Bound states of a waveguide link with two leads

· · · · A · ·
· · B · C D ·
· · E F G H I
← J K · L M ·
· N O · · ↓ ·

A to O are unit squares. Each arrow continues its row or column to infinity. With hard walls, bound the eigenvalues λₙ of −∇² below the continuum.

Bounds are rounded outwards (lower ones down, upper ones up). Gaps and binding energies come from the printed numbers.

The leads are 1 wide, so the continuum's edge is π² = 9.869604. Hersch's method gives each shared border its own number p, and adds p∫ψ² over that border to the energy on one side and −p∫ψ² on the other, which changes nothing in total. Each piece then separates into intervals with these Robin coefficients at their ends (∞ at walls), and λ₁ is at least the lowest piece's level. The table gives each interval's two coefficients and its ground state, with rounded constants and coordinates measured within the piece, and adds up the exact levels, each rounded down.

piece | x ends: ground state | y ends: ground state | level ≥
A | (∞, ∞): sin(πx) | (−2.7, ∞): sinh(2.67(1−y)) | 9.86 − 7.16 = 2.70
B | (∞, ∞): sin(πx) | (−2.7, ∞): sinh(2.67(1−y)) | 9.86 − 7.16 = 2.70
C | (∞, 0.1): sin(1.63x) | (−0.7, 2.7): sin(0.257(1−y) + 0.095) | 2.66 + 0.06 = 2.72
D | (−0.1, ∞): sin(1.50(1−x)) | (−0.8, ∞): sin(0.759(1−y)) | 2.26 + 0.57 = 2.83
E | (∞, −1): x | (1.2, 2.7): sin(1.65(1−y) + 0.55) | 2.72
F | (1, −2.6): cosh(2.61x + 0.40) | (∞, ∞): sin(πy) | −6.83 + 9.86 = 3.03
G | (2.6, 0): cos(1.15(1−x)) | (0.8, 0.7): cos(1.15y − 0.61) | 1.33 + 1.32 = 2.65
H | (0, 2.7): cos(1.16x) | (0.7, 0.8): cos(1.15y − 0.55) | 1.35 + 1.32 = 2.67
I | (−2.7, ∞): sinh(2.67(1−x)) | (∞, ∞): sin(πy) | −7.16 + 9.86 = 2.70
J | (2.67, −1.3): sinh(1.22x + 0.49) | (1.1, ∞): sin(2.06(1−y)) | −1.49 + 4.24 = 2.75
K | (1.3, ∞): sin(2.12(1−x)) | (0.6, −1.2): cosh(1.27y + 0.51) | 4.49 − 1.62 = 2.87
L | (∞, −0.1): sin(1.50x) | (∞, −0.8): sin(0.759y) | 2.26 + 0.57 = 2.83
M | (0.1, ∞): sin(1.63(1−x)) | (2.67, −0.7): sin(0.247y + 0.092) | 2.66 + 0.06 = 2.72
N | (∞, 0.3): sin(1.74x) | (∞, −1.1): sinh(0.553y) | 3.03 − 0.31 = 2.72
O | (−0.3, ∞): sin(1.35(1−x)) | (∞, −0.6): sin(1.05y) | 1.82 + 1.10 = 2.92

The leads at J and M, with p = −2.67, have π² − 2.67² ≥ 2.74. So λ₁ ≥ 2.65.

Cutting off a lead 1.5 widths down with a Robin wall of coefficient κ leaves a tail that costs at least its threshold minus κ². So λₙ is at least the smaller of that and the cut region's n-th level, which finite elements bound by Lehmann–Goerisch. The same functions, with tails that decay at the rate κ, give upper bounds. Binding is the edge minus the upper bound.

n | κ | lower | upper | binding/edge | gap/binding
1 | 2.631 | 2.94426 | 2.94430 | 70.2% | 0.00058%
2 | 2.324 | 4.46373 | 4.46377 | 54.8% | 0.00074%
3 | 1.919 | 6.18467 | 6.18475 | 37.3% | 0.0022%
4 | 1.447 | 7.77343 | 7.77362 | 21.2% | 0.0091%
5 | 1.247 | 8.31153 | 8.31181 | 15.8% | 0.018%
6 | 0.572 | 9.54210 | 9.54229 | 3.32% | 0.058%
7 | 0.1584 | 9.84427 | 9.84447 | 0.25% | 0.80%

Neumann cuts at the arrows' tails leave level 8 at or above 11.24, so exactly seven levels lie below the edge. The maps give the trial probabilities in percent (uncertified), with the sign of ψ, or ± where both signs matter.

n = 1, with under 1% in the leads:
 ·  ·  · <1  ·  ·
 · <1  · 10  8  ·
 · <1  1 31 31  1
<1 <1  ·  8 10  ·
<1 <1  ·  ·  ·  ·

n = 2, with 1% in the leads:
  ·   ·   ·  <1   ·   ·
  ·  <1   ·  <1  <1   ·
  ·  +2  <1  <1  <1  <1
+28 +28   ·  <1  <1   ·
+21 +20   ·   ·   ·   ·

n = 3, with 2% in the leads:
  ·   ·   ·  −2   ·   ·
  ·  <1   · −24 −16   ·
  ·  <1  <1  ±8  ±8  <1
 <1  <1   · +16 +24   ·
 <1  <1   ·   ·   ·   ·

n = 4, with under 1% in the leads:
  ·   ·   ·  <1   ·   ·
  ·  +4   ·  +1  −3   ·
  · +35 +18 +13 −11  −2
 −1  +6   ·  +2  −1   ·
 −2  −1   ·   ·   ·   ·

n = 5, with 1% in the leads:
  ·   ·   ·  <1   ·   ·
  ·  +3   ·  −3  +4   ·
  · +23  ±4 −19 +22  +5
 ±1  +5   ·  −5  +2   ·
 −2  −1   ·   ·   ·   ·

n = 6, with 23% in the leads (rounding makes the sum 98%):
  ·   ·   ·  +6   ·   ·
  ·  <1   · +20  +4   ·
  ·  <1  −1  −8  −9  −2
 <1  <1   ·  +4 +21   ·
 <1  <1   ·   ·   ·   ·

n = 7, with 73% in the leads:
  ·   ·   ·  <1   ·   ·
  ·  <1   ·  <1  <1   ·
  ·  +1  <1  <1  <1  <1
+14  −3   ·  <1  <1   ·
 ±2  −7   ·   ·   ·   ·